Bounds on the spin states of an octahedral d⁷ complex

The cluster has seven orbitals and 11 electrons, with model parameters in eV:
- ion A: orbitals xz, yz, xy, z² and x²−y² at ε = −10, with z² and x²−y² raised by 0.5; U = 3, J = 0.5
- ligand L: orbitals z² and x²−y² at ε = 0; no interaction
Each atom has Σ εᵢnᵢ + U Σ nᵢ↑nᵢ↓, plus Kanamori's (U − 5J/2)nᵢnⱼ − 2J Sᵢ·Sⱼ + J(c†ᵢ↑c†ᵢ↓cⱼ↓cⱼ↑ + h.c.) for each pair of its orbitals. The hopping −t Σσ (c†ᵢσ cⱼσ + h.c.) has t = 1.7 for A(z²)–L(z²) and A(x²−y²)–L(x²−y²). Ligand orbitals are named after the d orbitals whose symmetry they share.

E(S) is this finite model's lowest energy with total spin S, measured from −30.5 eV, the rounded minimum without hopping. Which spin is lowest, and how much of the Hilbert space does a proof need?

Bounds are rounded outwards (lower ones down, upper ones up, after a tiny safety margin that can shift even round values). Unless stated otherwise, differences and percentages come from the printed numbers, and those marked ≤ are rounded up.

Write n(s) for an atom with n electrons and spin s. The atomic multiplets used below are
- A: 7(3/2) at −30.5; 7(1/2) at −29.323, −28.5 and −26.677; 8(1) at −26.5 and −26; 8(0) at −25.5, −25.186, −24.5 and −22.314; 9(1/2) at −20.5 and −20; 10(0) at −13
- L: 0 for any filling

Sort the states of spin S into classes by the multiplet on each atom. If a state's parts have lengths xₖ, then ⟨H⟩ ≥ Σ fₖxₖ² − 2Σ τₖₗxₖxₗ, where fₖ is class k's atomic energy and τₖₗ, for l < k, is the norm of the hopping between two classes. So this comparison matrix's lowest eigenvalue bounds E(S) from below. H also conserves the parity of the electron count in each of {A(z²), L(z²)}, {A(x²−y²), L(x²−y²)}, A(xz), A(yz) and A(xy), so each parity sector can have its own matrix, and E(S) is at least the least of their bounds. Numerically a lowest state lies in (odd, even, even, even, even) for S = 1/2 and (odd, odd, even, even, odd) for S = 3/2. There the matrix has 11 classes for S = 1/2 and three classes for S = 3/2.

class | A L | f | τ to earlier rows, S = 1/2 | τ to earlier rows, S = 3/2 | x² at the bound, S = 3/2 | true weight
1 | 7(3/2) 4(0) | 0 | no such state | – | 0.813 | 0.813
2 | 7(1/2) 4(0) | 1.177 | – | no such state | – | –
3 | 7(1/2) 4(0) | 2 | – | no such state | – | –
4 | 7(1/2) 4(0) | 3.823 | – | no such state | – | –
5 | 8(1) 3(1/2) | 4 | 1.95 to 2, 0.727 to 4 | no such state | – | –
6 | 8(1) 3(1/2) | 4.5 | no such state | 2.40 to 1 | 0.179 | 0.179
7 | 8(0) 3(1/2) | 5 | 1.59 to 2, 0.594 to 4 | no such state | – | –
8 | 8(0) 3(1/2) | 5.314 | 1.27 to 2, 0.412 to 4 | no such state | – | –
9 | 8(0) 3(1/2) | 6 | 1.70 to 3 | no such state | – | –
10 | 8(0) 3(1/2) | 8.186 | 0.0324 to 2, 1.59 to 4 | no such state | – | –
11 | 9(1/2) 2(0) | 10 | 2.55 to 5, 1.70 to 7, 1.28 to 8, 0.720 to 10 | no such state | – | –
12 | 9(1/2) 2(1) | 10 | 0.850 to 5, 2.08 to 7, 1.28 to 8, 0.720 to 10 | no such state | – | –
13 | 9(1/2) 2(1) | 10.5 | no such state | 2.40 to 6 | 0.008 | 0.008
14 | 10(0) 1(1/2) | 17.5 | 2.08 to 11, 2.08 to 12 | no such state | – | –

With their entries unrounded, the matrices' lowest eigenvalues are at least −0.9844 and −1.1268. Next, keep all states below a cut in f. Alone they give an upper bound. Keeping their coupling to the rest, whose own block is replaced by floors from its comparison matrix, gives a lower bound. For S = 3/2 the cuts keep 9, 10, 30, 30 and 35 of 35 states. The last row is a verified diagonalization, and the others took 0.1 s in all.

method | E(1/2) | E(3/2)
classes by charge alone | ≥ −1.028 | ≥ −1.227
classes by multiplet | ≥ −1.068 | ≥ −1.127
classes by multiplet and parity | ≥ −0.985 | ≥ −1.127
cut at 1 eV | ≥ −0.985 | [−1.127, 0.001]
cut at 3 eV | [−0.985, 1.178] | [−1.127, 0.001]
cut at 6 eV | [−0.952, −0.460] | [−1.127, −1.042]
cut at 10 eV | [−0.799, −0.464] | [−1.127, −1.042]
cut at 16 eV | [−0.780, −0.764] | [−1.127, −1.126]
all states | [−0.7792, −0.7791] | [−1.1268, −1.1267]

For S = 3/2 the multiplet bound in the sector shown is tight to 10⁻⁶ eV before rounding. Finer classes needn't help: for S = 1/2, splitting the charge classes by multiplet lowers the bound. The ground state is a quartet, and the doublet is 347.5 to 347.7 meV higher. Given its upper bound, the rows down to classes by charge alone already exclude the other spin shown.

With every hopping scaled, the bound by multiplet and parity and a numerical eigenvector give these brackets.

factor | E(1/2) | E(3/2) | width/|E(3/2)|
0.25 | [1.0276, 1.0296] | [−0.07948, −0.07947] | ≤0.02%
0.5 | [0.589, 0.615] | [−0.30907, −0.30906] | ≤0.01%
1.5 | [−3.130, −2.610] | [−2.26377, −2.26376] | ≤0.01%
2 | [−5.557, −4.677] | [−3.58691, −3.58690] | ≤0.01%